Choosing operators to bound an observable: 8 electrons in 6 orbitals of cyclopropanol with its O–H5 bond stretched to 2.30 Å

Cyclopropanol (C₃H₆O, SMILES OC1CC1, with its heavy atoms numbered from the left), with its O–H5 bond stretched from 0.96 to 2.30 Å. Bond lengths in Å: O–C2 1.39. We keep 8 electrons in 6 atom-centred combinations of RHF/6-31G* orbitals, and freeze the other 24. They are 1 = sp(O→C2), 2 = sp(C2→O), 3 = sp(O), 4 = p(O), 5 = p(O→H5), 6 = s(H5).

Let a_p and b_p remove an up and a down electron from orbital p, and E_pq = a_p†a_q + b_p†b_q. Then H = Σ h_pq E_pq + ½ Σ (pq|rs) (E_pq E_rs − δ_qr E_ps) is defined by these rounded integrals, with h_pq = h_qp and (pq|rs) = (qp|rs) = (rs|pq). Any others are set to zero. That can drop small repulsion integrals, apart from their mean field, which we add to h. With that and the rounding, this H is only a model of the active space. Energies are in millihartree.
h11 = −5337, h22 = −3199, h33 = −5207, h44 = −4806, h55 = −4717, h66 = −2088, h12 = −507, h13 = −327, h14 = −7, h15 = −4, h16 = −13, h23 = −227, h24 = 4, h25 = 2, h26 = 4, h35 = −53, h36 = −18, h45 = −1, h46 = −1, h56 = 44
(11|11) = 1060, (11|22) = 547, (11|33) = 709, (11|44) = 782, (11|55) = 760, (11|66) = 234, (22|22) = 782, (22|33) = 372, (22|44) = 429, (22|55) = 417, (22|66) = 206, (33|33) = 879, (33|44) = 734, (33|55) = 720, (33|66) = 236, (44|44) = 775, (44|55) = 684, (44|66) = 232, (55|55) = 747, (55|66) = 252, (66|66) = 594
(12|12) = 18, (13|13) = 49, (14|14) = 78, (15|15) = 72, (23|23) = 13, (24|24) = 8, (25|25) = 5, (26|26) = 3, (34|34) = 120, (35|35) = 118, (45|45) = 38, (56|56) = 4
(11|12) = 16, (11|13) = 75, (11|14) = 3, (11|16) = 4, (11|24) = −3, (11|26) = −5, (11|35) = −5, (11|56) = −21, (22|12) = 34, (22|13) = 39, (22|15) = −5, (22|23) = −56, (22|25) = −11, (22|26) = −11, (22|35) = −9, (22|56) = −5, (33|12) = −19, (33|13) = −43, (33|15) = −16, (33|16) = 4, (33|23) = 45, (33|25) = 5, (33|26) = −3, (33|35) = −8, (33|56) = −21, (44|13) = 35, (44|14) = 3, (44|15) = −3, (44|16) = 3, (44|23) = 18, (44|25) = 3, (44|26) = −3, (44|56) = −18, (55|13) = 31, (55|14) = 3, (55|15) = 6, (55|16) = 3, (55|23) = 19, (55|25) = 5, (55|35) = 17, (55|56) = −18, (66|15) = 10, (66|23) = 3, (66|25) = 9, (66|35) = 28, (66|36) = −6, (66|56) = −5
(12|13) = 9, (12|23) = −5, (13|23) = −14, (13|35) = −10, (14|24) = 8, (14|34) = 54, (14|45) = 3, (15|16) = −3, (15|25) = 5, (15|26) = 5, (15|35) = 50, (15|36) = −3, (23|35) = 3, (24|34) = 11, (25|26) = 3, (25|35) = 10, (26|35) = 4, (34|45) = 5, (35|36) = −7, (35|56) = 4

E₀ is the lowest energy of this finite-basis H for 8 electrons with total spin 0. ⟨H⟩ is linear in the moments γ_pq = ⟨E_pq⟩ and Γ(pq|rs) = ⟨E_pq E_rs⟩ − δ_qr γ_ps, the spin-free one- and two-electron reduced density matrices (RDMs). As H is real, we can take the state to be real, with γ_pq = γ_qp and Γ(pq|rs) = Γ(rs|pq) = Γ(qp|sr). Minimizing ⟨H⟩ over all values of the moments that meet a chosen set of necessary conditions is a semidefinite program, and gives a lower bound (the variational 2-RDM method, or bootstrap).

Our operators are the excitations E_pq, the triplet excitations M_pq = √6 b_p†a_q, the singlet pairs S_pq = b_q a_p + b_p a_q, the triplet pairs T_pq = √6 a_q a_p, the hole pairs S† and T†, and c_p = √2 a_p and c†. The square roots only clear fractions. Averaging a state over all directions of its spin leaves γ and Γ unchanged, so we always do so, for trial states too. Then γ and Γ determine the averages of our operators' products. Normal ordering gives
⟨E_pq†E_rs⟩ = δ_pr γ_qs + Γ(qp|rs)
⟨M_pq†M_rs⟩ = 3δ_pr γ_qs − Γ(qp|rs) − 2Γ(qs|rp)
⟨S_pq†S_rs⟩ = Γ(pr|qs) + Γ(ps|qr)
For holes, add 2δ_pq w_rs + 2δ_rs w_pq − δ_ps w_rq − δ_rq w_ps to each Γ(pq|rs), where w = δ − γ.

The N-representability conditions that we impose are:
- Sum rules, two for the number of electrons and one for the total spin: Σ γ_pp = 8, Σ_r Γ(pq|rr) = 7γ_pq and Σ_r Γ(pr|rq) = −2γ_pq.
- Box bounds: 0 ≤ γ_pp ≤ 2, 0 ≤ Γ(pp|qq) ≤ 4, and any other γ is within ±1 and Γ within ±2.
- ⟨A†A⟩ ≥ 0 for each single operator A above.
- The square O†O has ⟨O†O⟩ ≥ 0 for every real combination O of the operators in a chosen basis, so that their moment matrix ⟨A†B⟩ is positive semidefinite. It has a block for each type of operator, and the constant 1 counts as type E. Complete blocks give the P (S, T), Q (S†, T†) and G (E, M) conditions.

This H is small enough to diagonalize, so we do that first. To make a trial state, we take the main kets of the exact lowest state, and optimize and round their amplitudes. This trial state, which we don't normalize, gives an upper bound. In its kets, pq creates the singlet pair a_p†b_q† + a_q†b_p†, and pp creates a_p†b_p†.
ψ = 100|11 33 44 56⟩ + 89|12 33 44 56⟩ + 51|22 33 44 56⟩ + 35|11 33 44 55⟩ + 35|12 33 44 55⟩ + 29|11 33 44 66⟩ + 24|22 33 44 55⟩ + 20|12 33 44 66⟩ + 9|22 33 44 66⟩ − 7|11 36 44 55⟩ − 6|11 26 33 44⟩ − 6|12 36 44 55⟩ + 6|15 26 33 44⟩ + 5|16 33 44 55⟩ + 4|16 22 33 44⟩ − 4|22 36 44 55⟩ + 4|26 33 44 55⟩ − 3|11 22 44 56⟩ − 3|11 44 55 66⟩ − 3|13 22 44 56⟩ − 2|11 22 33 56⟩ − 2|11 23 44 55⟩ − 2|11 23 44 56⟩ − 2|11 35 44 66⟩ − 2|12 44 55 66⟩ − |12 35 44 66⟩
Its energy is U ≈ −21568.252, and its correlation energy, counted from the determinant of its most occupied natural orbitals, is 134. The orbitals hold 1.27, 0.74, 1.99, 2.00, 1.05 and 0.96 electrons, each rounded separately. By the gap we mean U minus the lower bound, and by a gain or loss a rise or fall of the lower bound. We also solve with complete blocks beforehand, and use that bound and E₀ to judge our progress and decide when to stop.

We want to bound X = γ22 − Γ(22|22) in the lowest state with this number and spin. It is the probability that orbital 2 holds exactly one electron, and is 0.541 in ψ. That lowest state has ⟨H⟩ ≤ U, so we add that to the conditions, and find the least and the greatest X that they allow. We start from 51 operators, add 22 by a greedy search for the energy's bound, and drop 19 that add little to it. That gives this basis:
Complete blocks: T†
Block E: E11, E66
Block M: M16, M26, M36, M56
Block S: all but S24, S34, S35 and S46
Block S†: all but S14†, S24†, S34†, S45† and S46†

We first find the interval that complete blocks allow, so that we can stop if ours gets nearly as narrow. At each step we look for single operators or groups of up to three that would rule out the solution at either end, and shortlist them by cheap estimates that use ψ. We try each candidate by solving for both ends again, and keep the one that narrows the interval most per operator. Those that we show or work through are picked afterwards: the winner, the best for each end and for the energy, and a sample that favours the better ones. We give each with the lowest eigenvalue that its block would have at each end's solution, and with what it would gain for the energy's own lower bound. The ends are rounded outwards, and their rises and falls follow from the rounded ends. Choices are made before rounding, and ties or very near ties are broken arbitrarily. Gains, losses and computed bounds follow from the rounded gaps, so a very small gain or loss shows as zero. Moments, matrix entries, weights and other diagnostics are each rounded from unrounded values, so they can disagree in the last digits, or show as zero when small. Numbers are computed in floating point unless they are called proved. Proved bounds are also rounded outwards, and the proof rounds U up. By the minimizer we mean the optimal moments, taken near their analytic centre if they aren't unique.

Step 1. Now 0.269 ≤ X ≤ 0.865, and the gap is 94.4. We try 24 candidates, and show 8.
The solution with the least X has Γ(14|44) = −0.89 (0.00 in ψ; coefficient 6 in ⟨H⟩, counting every term with this moment), γ44 = 1.74 (2.00 in ψ), Γ(11|44) = 2.17, Γ(14|41) = −1.14 and Γ(44|44) = 1.61. For O = M44 − 0.7 M14,
⟨O†O⟩ = [3γ44 − 3Γ(44|44)] + 0.49[3γ44 − 2Γ(11|44) − Γ(14|41)] + 4.2Γ(14|44) = 0.39 + 0.99 − 3.74 = −2.36, against 1.1 in ψ.
add | eigenvalue at the least X | at the greatest | rise of the least X | fall of the greatest | gain for the energy
E12 | −0.14 | −0.036 | 0.046 | 0.004 | 21.8
E22 | −0.0031 | −0.21 | 0.001 | 0.026 | 0.7
E56 | −0.034 | −0.021 | 0.006 | 0.002 | 4.3
E65 | −0.043 | −0.047 | 0.009 | 0.006 | 4.1
M14, M44 | −1.6 | −1.6 | 0.025 | 0.004 | 6.7
M32 | −0.0024 | −0.23 | 0.000 | 0.004 | 0.4
M44 | −0.50 | −0.22 | 0.017 | 0.001 | 3.5
S45† | −1.5 | −1.4 | 0.009 | 0.003 | 2.9
We keep E12, which moves an electron from sp(C2→O) to sp(O→C2).

Step 2. Now 0.315 ≤ X ≤ 0.861, and the gap is 72.6. We try 26 candidates, and show 8.
The solution with the least X has Γ(11|66) = 1.52 (1.23 in ψ). For A = E66, B = E12, C = E11 and D = 1,
⟨A†A⟩ = γ66 + Γ(66|66) = 1.255
⟨A†B⟩ = Γ(12|66) = 0.864, ⟨B†B⟩ = γ22 + Γ(12|21) = 1.08
⟨A†C⟩ = Γ(11|66) = 1.522, ⟨B†C⟩ = γ12 + Γ(11|12) = 1.426, ⟨C†C⟩ = γ11 + Γ(11|11) = 2.14
⟨A†D⟩ = γ66 = 1.064, ⟨B†D⟩ = γ12 = 0.887, ⟨C†D⟩ = γ11 = 1.283, ⟨D†D⟩ = 1
So O = A + 0.9B − 0.8C − 0.7D has ⟨O†O⟩ = −0.11, against 0.10 in ψ.
add | at the least | at the greatest | rise | fall | energy
1 | −0.043 | −0.0084 | 0.028 | 0.002 | 0.7
E22 | −0.0067 | −0.23 | 0.003 | 0.034 | 4.3
E33, E41, E44 | −1.0 | −1.2 | 0.025 | 0.006 | 2.4
E55 | −0.10 | −0.19 | 0.039 | 0.017 | 6.7
M13, M44 | −0.52 | −0.92 | 0.018 | 0.009 | 3.5
M14, M41, M44 | −2.7 | −3.5 | 0.025 | 0.005 | 5.6
S14† | −1.8 | −2.3 | 0.017 | 0.007 | 5.7
S46† | −0.69 | −0.89 | 0.000 | 0.000 | 0.0
We keep E55, which counts the electrons in p(O→H5).

Step 3. Now 0.354 ≤ X ≤ 0.844, and the gap is 65.9. We try 25 candidates, and show 7.
The solution with the greatest X has Γ(14|22) = 1.18 (0.00 in ψ; coefficient 0 in ⟨H⟩). For A = E41, B = E22 and C = E44,
⟨A†A⟩ = γ11 + Γ(14|41) = 0.34
⟨A†B⟩ = Γ(14|22) = 1.18, ⟨B†B⟩ = γ22 + Γ(22|22) = 1.14
⟨A†C⟩ = γ14 + Γ(14|44) = −0.23, ⟨B†C⟩ = Γ(22|44) = 1.53, ⟨C†C⟩ = γ44 + Γ(44|44) = 3.12
So O = A − 0.9B + 0.4C has ⟨O†O⟩ = −1.6, against 0.33 in ψ.
add | at the least | at the greatest | rise | fall | energy
E22 | −0.013 | −0.45 | 0.003 | 0.046 | 14.5
E22, E41 | −0.76 | −1.2 | 0.003 | 0.046 | 14.5
E22, E41, E44 | −1.0 | −1.5 | 0.018 | 0.068 | 22.1
E23 | −0.021 | −0.014 | 0.008 | 0.002 | 0.3
M66 | −0.34 | −0.29 | 0.016 | 0.005 | 3.4
S14† | −1.9 | −2.3 | 0.016 | 0.007 | 5.5
S34† | −1.0 | −0.79 | 0.000 | 0.000 | 0.0
We keep E22, which counts the electrons in sp(C2→O).

Step 4. Now 0.357 ≤ X ≤ 0.798, and the gap is 51.4. We try 25 candidates, and show 9.
The solution with the greatest X has Γ(11|22) = 1.03 (0.55 in ψ). For A = E11, B = E22, C = E66 and D = E21,
⟨A†A⟩ = γ11 + Γ(11|11) = 1.63
⟨A†B⟩ = Γ(11|22) = 1.03, ⟨B†B⟩ = γ22 + Γ(22|22) = 1.09
⟨A†C⟩ = Γ(11|66) = 1.22, ⟨B†C⟩ = Γ(22|66) = 0.79, ⟨C†C⟩ = γ66 + Γ(66|66) = 1.12
⟨A†D⟩ = Γ(11|12) = 0.48, ⟨B†D⟩ = γ12 + Γ(12|22) = 1.17, ⟨C†D⟩ = Γ(12|66) = 0.87, ⟨D†D⟩ = γ11 + Γ(12|21) = 1.87
So O = A − B − 0.9C + 0.7D has ⟨O†O⟩ = −0.35, against 0.54 in ψ.
add | at the least | at the greatest | rise | fall | energy
E21 | −0.058 | −0.15 | 0.020 | 0.055 | 15.7
E23 | −0.019 | −0.00045 | 0.008 | 0.000 | 0.2
E33, E41, E44 | −1.2 | −0.88 | 0.033 | 0.036 | 13.7
E41, E44, E54 | −1.1 | −0.95 | 0.015 | 0.022 | 7.6
E44 | −0.050 | −0.17 | 0.012 | 0.021 | 6.2
M41, M44 | −2.1 | −1.1 | 0.018 | 0.001 | 3.2
M44 | −0.42 | −0.13 | 0.011 | 0.000 | 1.3
M66 | −0.33 | −0.19 | 0.016 | 0.005 | 2.1
S34† | −1.0 | −0.72 | 0.000 | 0.000 | 0.0
We keep E21, which moves an electron from sp(O→C2) to sp(C2→O).

Step 5. Now 0.377 ≤ X ≤ 0.743, and the gap is 35.7. We try 27 candidates, and show 8.
The solution with the greatest X has Γ(14|43) = −0.46 (−0.01 in ψ; coefficient 108 in ⟨H⟩), γ44 = 1.59 (2.00 in ψ), γ11 = 1.15, Γ(11|33) = 2.19, Γ(13|31) = −1.02, Γ(13|44) = −0.07 and Γ(44|44) = 1.31. For O = M31 − 0.7 M44,
⟨O†O⟩ = [3γ11 − 2Γ(11|33) − Γ(13|31)] + 0.49[3γ44 − 3Γ(44|44)] + 1.4[Γ(13|44) + 2Γ(14|43)] = 0.09 + 0.41 − 1.39 = −0.89, against 0.013 in ψ.
add | at the least | at the greatest | rise | fall | energy
1 | −0.0020 | −0.039 | 0.000 | 0.023 | 3.2
E35 | −0.017 | −0.031 | 0.004 | 0.003 | 1.6
E42 | −0.62 | −0.42 | 0.004 | 0.003 | 1.3
M31, M44 | −0.57 | −0.70 | 0.027 | 0.038 | 6.1
M66 | −0.36 | −0.20 | 0.021 | 0.005 | 3.2
S14† | −1.8 | −1.5 | 0.020 | 0.010 | 5.3
S24† | −1.0 | −0.63 | 0.000 | 0.000 | 0.0
S45† | −1.5 | −1.4 | 0.012 | 0.007 | 3.2
We keep M31 and M44.

Step 6. Now 0.404 ≤ X ≤ 0.705, and the gap is 29.56. We try 25 candidates, and show 7.
The solution with the least X has Γ(14|44) = −0.91 (0.00 in ψ; coefficient 6 in ⟨H⟩), γ11 = 1.33, γ14 = 0.03, γ44 = 1.77, Γ(11|44) = 2.31, Γ(14|41) = −1.20 and Γ(44|44) = 1.64. For O = S14† + 0.9 S44†,
⟨O†O⟩ = [2 − γ11 − γ44 + Γ(11|44) + Γ(14|41)] + 0.81[4 − 4γ44 + 2Γ(44|44)] + 1.8[2Γ(14|44) − 2γ14] = 0.01 + 0.16 − 3.38 = −3.21, against less than 0.01 in ψ.
add | at the least | at the greatest | rise | fall | energy
1 | −0.0065 | −0.033 | 0.002 | 0.021 | 2.85
M14 | −1.7 | −0.93 | 0.008 | 0.002 | 2.08
M32 | −0.10 | −0.078 | 0.003 | 0.002 | 0.36
M34 | −1.5 | −1.1 | 0.000 | 0.000 | 0.00
M51 | −0.024 | −0.036 | 0.003 | 0.002 | 0.84
M55 | −0.12 | −0.13 | 0.009 | 0.005 | 1.44
S14† | −1.9 | −1.6 | 0.021 | 0.012 | 5.70
We keep S14†, which puts a singlet pair into sp(O→C2) and p(O).

Step 7. Now 0.425 ≤ X ≤ 0.693, and the gap is 23.86. We try 24 candidates, and show 10.
The solution with the least X has Γ(14|55) = −0.51 (0.00 in ψ; coefficient 6 in ⟨H⟩) and Γ(15|54) = −0.38 (0.00 in ψ; coefficient 0 in ⟨H⟩). For A = S45† and B = S15†,
⟨A†A⟩ = 2 − γ44 − γ55 + Γ(44|55) + Γ(45|54) = 0
⟨A†B⟩ = −γ14 + Γ(14|55) + Γ(15|54) = −0.86, ⟨B†B⟩ = 2 − γ11 − γ55 + Γ(11|55) + Γ(15|51) = 0.19
So O = A + 0.9B has ⟨O†O⟩ = −1.4, against 0.24 in ψ.
add | at the least | at the greatest | rise | fall | energy
1 | −0.0074 | −0.033 | 0.002 | 0.025 | 3.28
E14, E24 | −0.51 | −0.51 | 0.011 | 0.006 | 2.99
E15, E25 | −0.0060 | −0.040 | 0.001 | 0.004 | 1.01
E15, E25, E45 | −0.39 | −0.36 | 0.008 | 0.008 | 2.90
M32 | −0.074 | −0.081 | 0.002 | 0.002 | 0.35
M55 | −0.11 | −0.11 | 0.009 | 0.004 | 1.38
M66 | −0.10 | −0.17 | 0.004 | 0.010 | 1.02
S24† | −0.42 | −0.43 | 0.011 | 0.014 | 3.99
S34† | −0.35 | −0.37 | 0.008 | 0.020 | 3.93
S45† | −1.2 | −1.2 | 0.012 | 0.010 | 3.72
We keep S34†, which puts a singlet pair into sp(O) and p(O).

Step 8. Now 0.433 ≤ X ≤ 0.673, and the gap is 19.93. We try 25 candidates, and show 9.
The solution with the least X has Γ(33|55) = 2.39 (2.08 in ψ) and Γ(55|66) = 1.14 (0.91 in ψ). For A = M35, B = M56, C = M36 and D = M44,
⟨A†A⟩ = 3γ55 − 2Γ(33|55) − Γ(35|53) = 0.067
⟨A†B⟩ = −3Γ(35|65) = −0.034, ⟨B†B⟩ = 3γ66 − 2Γ(55|66) − Γ(56|65) = 0.214
⟨A†C⟩ = 3γ56 − 2Γ(33|56) − Γ(35|63) = −0.003, ⟨B†C⟩ = −2Γ(35|66) − Γ(36|65) = −0.040, ⟨C†C⟩ = 3γ66 − 2Γ(33|66) − Γ(36|63) = 0.07
⟨A†D⟩ = −2Γ(34|45) − Γ(35|44) = 0.064, ⟨B†D⟩ = −Γ(44|56) − 2Γ(45|64) = 0.192, ⟨C†D⟩ = −2Γ(34|46) − Γ(36|44) = 0.050, ⟨D†D⟩ = 3γ44 − 3Γ(44|44) = 0.30
So O = A + B + 0.9C − 0.9D has ⟨O†O⟩ = −0.11, against 0.12 in ψ.
add | at the least | at the greatest | rise | fall | energy
E23 | −0.0041 | −0.0016 | 0.003 | 0.001 | 0.42
E33 | −0.0011 | −0.017 | 0.000 | 0.006 | 0.92
E56 | −0.020 | −0.045 | 0.006 | 0.002 | 0.68
E65 | −0.0051 | −0.035 | 0.002 | 0.003 | 0.26
M14, M24 | −0.65 | −0.70 | 0.001 | 0.001 | 0.23
M35 | −0.034 | −0.041 | 0.001 | 0.001 | 0.23
M53 | −0.020 | −0.043 | 0.003 | 0.003 | 0.75
S24† | −0.60 | −0.54 | 0.023 | 0.016 | 4.54
S45† | −1.2 | −1.2 | 0.013 | 0.010 | 3.15
We keep S24†, which puts a singlet pair into sp(C2→O) and p(O).

Step 9. Now 0.456 ≤ X ≤ 0.657, and the gap is 15.39. We try 21 candidates, and show 9.
The solution with the least X has Γ(14|55) = −0.43 (0.00 in ψ; coefficient 6 in ⟨H⟩) and Γ(15|54) = −0.40 (0.00 in ψ; coefficient 0 in ⟨H⟩). For A = S45† and B = S15†,
⟨A†A⟩ = 2 − γ44 − γ55 + Γ(44|55) + Γ(45|54) = 0
⟨A†B⟩ = −γ14 + Γ(14|55) + Γ(15|54) = −0.83, ⟨B†B⟩ = 2 − γ11 − γ55 + Γ(11|55) + Γ(15|51) = 0.25
So O = A + 0.9B has ⟨O†O⟩ = −1.3, against 0.24 in ψ.
add | at the least | at the greatest | rise | fall | energy
E23 | −0.0050 | −0.0057 | 0.004 | 0.005 | 1.27
E41 | −0.50 | −0.44 | 0.009 | 0.007 | 2.30
E42 | −0.35 | −0.41 | 0.007 | 0.005 | 1.86
M41, M55, M65 | −1.2 | −1.1 | 0.008 | 0.010 | 2.60
M46 | −1.6 | −1.5 | 0.009 | 0.007 | 2.19
M55 | −0.073 | −0.11 | 0.003 | 0.007 | 1.15
M65 | −0.060 | −0.092 | 0.002 | 0.005 | 0.86
M66 | −0.074 | −0.12 | 0.002 | 0.007 | 1.06
S45† | −1.2 | −1.2 | 0.012 | 0.011 | 3.22
We keep S45†, which puts a singlet pair into p(O) and p(O→H5).

Step 10. Now 0.468 ≤ X ≤ 0.646, and the gap is 12.17. We try 25 candidates, and show 9.
The solution with the greatest X has γ46 = 0.09 (0.00 in ψ; coefficient −2 in ⟨H⟩). For A = M46 and B = M44,
⟨A†A⟩ = 3γ66 − 2Γ(44|66) − Γ(46|64) = 0
⟨A†B⟩ = 3γ46 − 3Γ(44|46) = 0.11, ⟨B†B⟩ = 3γ44 − 3Γ(44|44) = 0.12
So O = A − 0.6B has ⟨O†O⟩ = −0.089, against 0.0004 in ψ.
add | at the least | at the greatest | rise | fall | energy
1 | −0.00049 | −0.0078 | 0.000 | 0.007 | 0.54
E23 | −0.0049 | −0.0053 | 0.005 | 0.005 | 1.28
E13 | −0.0049 | −0.0048 | 0.005 | 0.005 | 1.24
E31, E32, E36 | −0.018 | −0.025 | 0.005 | 0.005 | 1.11
E65 | −0.00038 | −0.031 | 0.000 | 0.005 | 0.50
M21, M22 | −0.077 | −0.12 | 0.005 | 0.003 | 0.77
M21, M22, M46 | −0.13 | −0.12 | 0.005 | 0.003 | 0.78
M21, M22, M65 | −0.10 | −0.17 | 0.006 | 0.006 | 1.01
M46 | −0.080 | −0.075 | 0.000 | 0.000 | 0.02
We keep E23, which moves an electron from sp(O) to sp(C2→O).

Step 11. Now 0.473 ≤ X ≤ 0.641, and the gap is 10.89. We try 25 candidates, and show 10.
The solution with the greatest X has Γ(11|22) = 0.654 (0.55 in ψ), γ11 = 1.194 (1.27 in ψ), Γ(12|12) = 0.299 (0.37 in ψ; coefficient 18 in ⟨H⟩), γ12 = 0.917, γ22 = 0.810, Γ(11|11) = 0.582, Γ(11|12) = 0.583 and Γ(12|21) = 0.635. For O = M12 − 0.9 M11 − 0.4 M21,
⟨O†O⟩ = [3γ22 − 2Γ(11|22) − Γ(12|21)] + 0.81[3γ11 − 3Γ(11|11)] + 0.16[3γ11 − 2Γ(11|22) − Γ(12|21)] − 1.8[3γ12 − 3Γ(11|12)] + 2.4Γ(12|12) − 2.16Γ(11|12) = 0.487 + 1.487 + 0.262 − 1.804 + 0.718 − 1.259 = −0.109, against 0.056 in ψ.
add | at the least | at the greatest | rise | fall | energy
E56 | −0.036 | −0.089 | 0.003 | 0.006 | 1.13
1 | −0.00056 | −0.0078 | 0.000 | 0.009 | 0.66
E31, E32, E36 | −0.014 | −0.023 | 0.003 | 0.005 | 0.95
E33 | −0.00094 | −0.0089 | 0.000 | 0.006 | 0.48
M11, M12, M21 | −0.040 | −0.17 | 0.002 | 0.009 | 0.96
M11, M12, M66 | −0.064 | −0.17 | 0.002 | 0.009 | 0.91
M12 | −0.00034 | −0.0088 | 0.000 | 0.001 | 0.01
M55 | −0.020 | −0.061 | 0.001 | 0.006 | 0.40
S24 | −0.065 | −0.035 | 0.001 | 0.000 | 0.01
S46† | −0.10 | −0.11 | 0.002 | 0.003 | 0.60
We keep E56, which moves an electron from s(H5) to p(O→H5).

Step 12. Now 0.476 ≤ X ≤ 0.635, and the gap is 9.76. We try 25 candidates, and show 8.
The solution with the greatest X has Γ(11|22) = 0.647 (0.55 in ψ), Γ(11|12) = 0.585 (0.62 in ψ; coefficient 32 in ⟨H⟩), Γ(12|21) = 0.630 (0.53 in ψ; coefficient 18 in ⟨H⟩), γ11 = 1.196, γ12 = 0.920, γ22 = 0.806 and Γ(11|11) = 0.589. For O = M12 − 0.5 M11,
⟨O†O⟩ = [3γ22 − 2Γ(11|22) − Γ(12|21)] + 0.25[3γ11 − 3Γ(11|11)] − [3γ12 − 3Γ(11|12)] = 0.494 + 0.455 − 1.005 = −0.056, against 0.026 in ψ.
add | at the least | at the greatest | rise | fall | energy
1 | −0.00058 | −0.0082 | 0.001 | 0.010 | 0.73
E32 | −0.0085 | −0.0090 | 0.001 | 0.002 | 0.47
E44 | −0.00035 | −0.027 | 0.000 | 0.007 | 0.46
M11, M12 | −0.028 | −0.072 | 0.001 | 0.006 | 0.49
M11, M12, M55 | −0.073 | −0.13 | 0.003 | 0.011 | 1.07
M45, M55, M65 | −0.087 | −0.17 | 0.001 | 0.008 | 0.61
M66 | −0.016 | −0.066 | 0.000 | 0.006 | 0.36
S46† | −0.10 | −0.095 | 0.003 | 0.003 | 0.68
We keep the constant.

Step 13. Now 0.4770 ≤ X ≤ 0.6247, and the gap is 9.03. We try 22 candidates, and show 6.
The solution with the least X has Γ(34|46) = −0.011 (0.011 in ψ; coefficient 0 in ⟨H⟩) and γ36 = 0.003 (−0.011 in ψ; coefficient −36 in ⟨H⟩). For A = M36, B = M33 and C = M44,
⟨A†A⟩ = 3γ66 − 2Γ(33|66) − Γ(36|63) = 0.0158
⟨A†B⟩ = 3γ36 − 3Γ(33|36) = 0.0098, ⟨B†B⟩ = 3γ33 − 3Γ(33|33) = 0.012
⟨A†C⟩ = −2Γ(34|46) − Γ(36|44) = 0.0250, ⟨B†C⟩ = −Γ(33|44) − 2Γ(34|43) = 0.000, ⟨C†C⟩ = 3γ44 − 3Γ(44|44) = 0.041
So O = A − 0.6B − 0.6C has ⟨O†O⟩ = −0.0069, against 0.0052 in ψ.
add | at the least | at the greatest | rise | fall | energy
E31 | −0.0022 | −0.0059 | 0.0006 | 0.0016 | 0.32
E36 | −0.0022 | −0.013 | 0.0001 | 0.0002 | 0.05
E65 | −0.0022 | −0.026 | 0.0002 | 0.0045 | 0.59
M33 | −0.0050 | −0.0050 | 0.0005 | 0.0003 | 0.09
S35 | −0.0025 | −0.0016 | 0.0005 | 0.0001 | 0.04
S46† | −0.11 | −0.12 | 0.0031 | 0.0012 | 0.56
We keep E65, which moves an electron from p(O→H5) to s(H5).

Step 14. Now 0.4772 ≤ X ≤ 0.6202, and the gap is 8.44. We try 25 candidates, and show 5.
The solution with the greatest X has γ46 = 0.064 (0.00 in ψ; coefficient −2 in ⟨H⟩), γ44 = 1.992, γ66 = 0.96, Γ(44|44) = 1.988, Γ(44|46) = 0.021, Γ(44|66) = 1.91 and Γ(46|64) = −0.94. For O = S44† + S46†,
⟨O†O⟩ = [4 − 4γ44 + 2Γ(44|44)] + [2 − γ44 − γ66 + Γ(44|66) + Γ(46|64)] + 2[2Γ(44|46) − 2γ46] = 0.008 + 0.018 − 0.172 = −0.146, against 0.001 in ψ.
add | at the least | at the greatest | rise | fall | energy
E31 | −0.0020 | −0.0079 | 0.0012 | 0.0020 | 0.44
E42, E61, E62 | −0.032 | −0.032 | 0.0010 | 0.0004 | 0.16
E46 | −0.058 | −0.068 | 0.0002 | 0.0003 | 0.06
M33 | −0.0050 | −0.0057 | 0.0006 | 0.0005 | 0.11
S46† | −0.12 | −0.13 | 0.0031 | 0.0015 | 0.57
We keep S46†, which puts a singlet pair into p(O) and s(H5).

Step 15. Now 0.4803 ≤ X ≤ 0.6187, and the gap is 7.87. We try 26 candidates, and show 10.
The solution with the least X has Γ(46|64) = −0.92 (−0.96 in ψ; coefficient 0 in ⟨H⟩). For A = M46 and B = M44,
⟨A†A⟩ = 3γ66 − 2Γ(44|66) − Γ(46|64) = 0
⟨A†B⟩ = 3γ46 − 3Γ(44|46) = 0.0096, ⟨B†B⟩ = 3γ44 − 3Γ(44|44) = 0.040
So O = A − 0.2B has ⟨O†O⟩ = −0.0022, against 0.00039 in ψ.
add | at the least | at the greatest | rise | fall | energy
E31 | −0.0028 | −0.0077 | 0.0010 | 0.0019 | 0.35
E32 | −0.010 | −0.012 | 0.0015 | 0.0014 | 0.28
E36 | −0.0026 | −0.0029 | 0.0001 | 0.0001 | 0.00
E41 | −0.0073 | −0.012 | 0.0001 | 0.0001 | 0.01
E42 | −0.016 | −0.013 | 0.0001 | 0.0001 | 0.02
E53 | −0.00052 | −0.0021 | 0.0003 | 0.0008 | 0.13
M11, M12, M35 | −0.030 | −0.029 | 0.0019 | 0.0015 | 0.28
M11, M12, M55 | −0.062 | −0.036 | 0.0022 | 0.0028 | 0.34
M12, M21, M35 | −0.013 | −0.022 | 0.0006 | 0.0011 | 0.11
M46 | −0.0034 | −0.0024 | 0.0000 | 0.0000 | 0.00
We keep E31, which moves an electron from sp(O→C2) to sp(O).

Step 16. Now 0.4813 ≤ X ≤ 0.6168, and the gap is 7.52. We try 26 candidates, and show 7.
The solution with the least X has γ22 = 0.68 (0.74 in ψ). For A = E32, B = E31 and C = E23,
⟨A†A⟩ = γ22 + Γ(23|32) = 0.0010
⟨A†B⟩ = γ12 + Γ(13|32) = 0.0035, ⟨B†B⟩ = γ11 + Γ(13|31) = 0.009
⟨A†C⟩ = Γ(23|23) = −0.035, ⟨B†C⟩ = Γ(13|23) = 0.03, ⟨C†C⟩ = γ33 + Γ(23|32) = 1.31
So O = A − 0.4B + 0.03C has ⟨O†O⟩ = −0.0020, against 0.0020 in ψ.
add | at the least | at the greatest | rise | fall | energy
E32 | −0.0043 | −0.0035 | 0.0014 | 0.0007 | 0.11
E35 | −0.00029 | −0.011 | 0.0000 | 0.0017 | 0.11
E36 | −0.0030 | −0.0014 | 0.0000 | 0.0001 | 0.01
E44 | −0.00048 | −0.00043 | 0.0003 | 0.0002 | 0.06
E51, E52, E62 | −0.0077 | −0.021 | 0.0019 | 0.0021 | 0.35
E63 | −0.0015 | −0.0017 | 0.0011 | 0.0012 | 0.31
S35 | −0.0025 | −0.00074 | 0.0006 | 0.0001 | 0.02
We keep E63, which moves an electron from sp(O) to s(H5).

Step 17. Now 0.4824 ≤ X ≤ 0.6156, and the gap is 7.21. We try 27 candidates, and show 10.
The solution with the greatest X has Γ(35|66) = 0.049 (0.057 in ψ; coefficient 56 in ⟨H⟩) and Γ(36|65) = −0.133 (−0.123 in ψ; coefficient 0 in ⟨H⟩). For A = M36, B = M56 and C = M65,
⟨A†A⟩ = 3γ66 − 2Γ(33|66) − Γ(36|63) = 0.009
⟨A†B⟩ = −2Γ(35|66) − Γ(36|65) = 0.036, ⟨B†B⟩ = 3γ66 − 2Γ(55|66) − Γ(56|65) = 0.172
⟨A†C⟩ = −3Γ(36|56) = −0.020, ⟨B†C⟩ = −3Γ(56|56) = −0.257, ⟨C†C⟩ = 3γ55 − 2Γ(55|66) − Γ(56|65) = 0.46
So O = A − 0.7B − 0.3C has ⟨O†O⟩ = −0.012, against 0.019 in ψ.
add | at the least | at the greatest | rise | fall | energy
E32 | −0.0047 | −0.0035 | 0.0015 | 0.0008 | 0.14
E33 | −0.00054 | −0.00058 | 0.0007 | 0.0002 | 0.07
E35 | −0.0018 | −0.013 | 0.0004 | 0.0023 | 0.23
E41, E42 | −0.029 | −0.021 | 0.0023 | 0.0002 | 0.10
E51, E52, E62 | −0.0072 | −0.020 | 0.0018 | 0.0018 | 0.28
M11, M12, M35 | −0.027 | −0.031 | 0.0019 | 0.0016 | 0.28
M35 | 0.0019 | −0.0029 | 0.0000 | 0.0001 | 0.00
M53 | −0.0019 | −0.0068 | 0.0003 | 0.0006 | 0.03
M55 | −0.0045 | −0.017 | 0.0000 | 0.0009 | 0.03
M65 | 0.0022 | −0.010 | 0.0000 | 0.0004 | 0.00
We keep E35, which moves an electron from p(O→H5) to sp(O).

Step 18. Now 0.4828 ≤ X ≤ 0.6133, and the gap is 6.98. We try 23 candidates, and show 11.
The solution with the least X has Γ(22|44) = 1.336 (1.47 in ψ), Γ(11|44) = 2.610, Γ(12|44) = 1.855, Γ(14|41) = −1.310, Γ(14|42) = −0.920 and Γ(24|42) = −0.679. For O = S24 − 0.7 S14,
⟨O†O⟩ = [Γ(22|44) + Γ(24|42)] + 0.49[Γ(11|44) + Γ(14|41)] − 1.4[Γ(12|44) + Γ(14|42)] = 0.6570 + 0.6370 − 1.3090 = −0.0150, against 0.036 in ψ.
add | at the least | at the greatest | rise | fall | energy
E15, E25, E26 | −0.0056 | −0.017 | 0.0013 | 0.0009 | 0.17
E32 | −0.0045 | −0.0019 | 0.0015 | 0.0002 | 0.06
E42 | −0.018 | −0.012 | 0.0001 | 0.0001 | 0.02
E44 | −0.00066 | −0.00041 | 0.0008 | 0.0003 | 0.10
E51, E52, E62 | −0.0081 | −0.018 | 0.0020 | 0.0015 | 0.26
M42 | −0.0085 | −0.013 | 0.0000 | 0.0000 | 0.00
M42, M55 | −0.020 | −0.046 | 0.0001 | 0.0000 | 0.01
M53 | −0.0013 | 0.0026 | 0.0002 | 0.0000 | 0.00
M55 | −0.0050 | −0.0043 | 0.0001 | 0.0000 | 0.01
S24 | −0.028 | −0.011 | 0.0010 | 0.0000 | 0.01
S35 | −0.0022 | −0.0029 | 0.0003 | 0.0003 | 0.02
We keep E32, which moves an electron from sp(C2→O) to sp(O).

We have added 19 operators. We stop here to keep the program small. A greedy search for the energy's bound, in which we allow larger groups, would have added the constant, E12, E21, E22, E23, E31, E33, E35, E55, E56, E63, E65, S14†, S24†, S34†, S45† and S46† instead. It takes two more steps, which we undo because they gain less per operator than this search's threshold for a last step, about 1.3% of the gap. For X the threshold was 0.4% of the interval's width, so the comparison isn't on equal terms.
basis | least X | greatest X | energy's gap
chosen for X | 0.484 | 0.614 | 6.92
chosen for the energy | 0.483 | 0.613 | 6.88
complete | 0.500 | 0.592 | 3.62

For a proof, we bound H + fX from below with our basis, where 1/|f| is about the multiplier of the energy condition at each end. The certificates, rounded to rational numbers and verified in exact arithmetic, prove that in every state with this number and spin:
⟨H⟩ + 210X ≥ −21466.55, so ⟨H⟩ ≤ −21568.25 gives X ≥ 0.484.
⟨H⟩ − 220X ≥ −21703.13, so ⟨H⟩ ≤ −21568.25 gives X ≤ 0.614.
So we have proved 0.484 ≤ X ≤ 0.614 in the lowest state of this H with this number and spin. The exact state from our earlier diagonalization has X ≈ 0.541.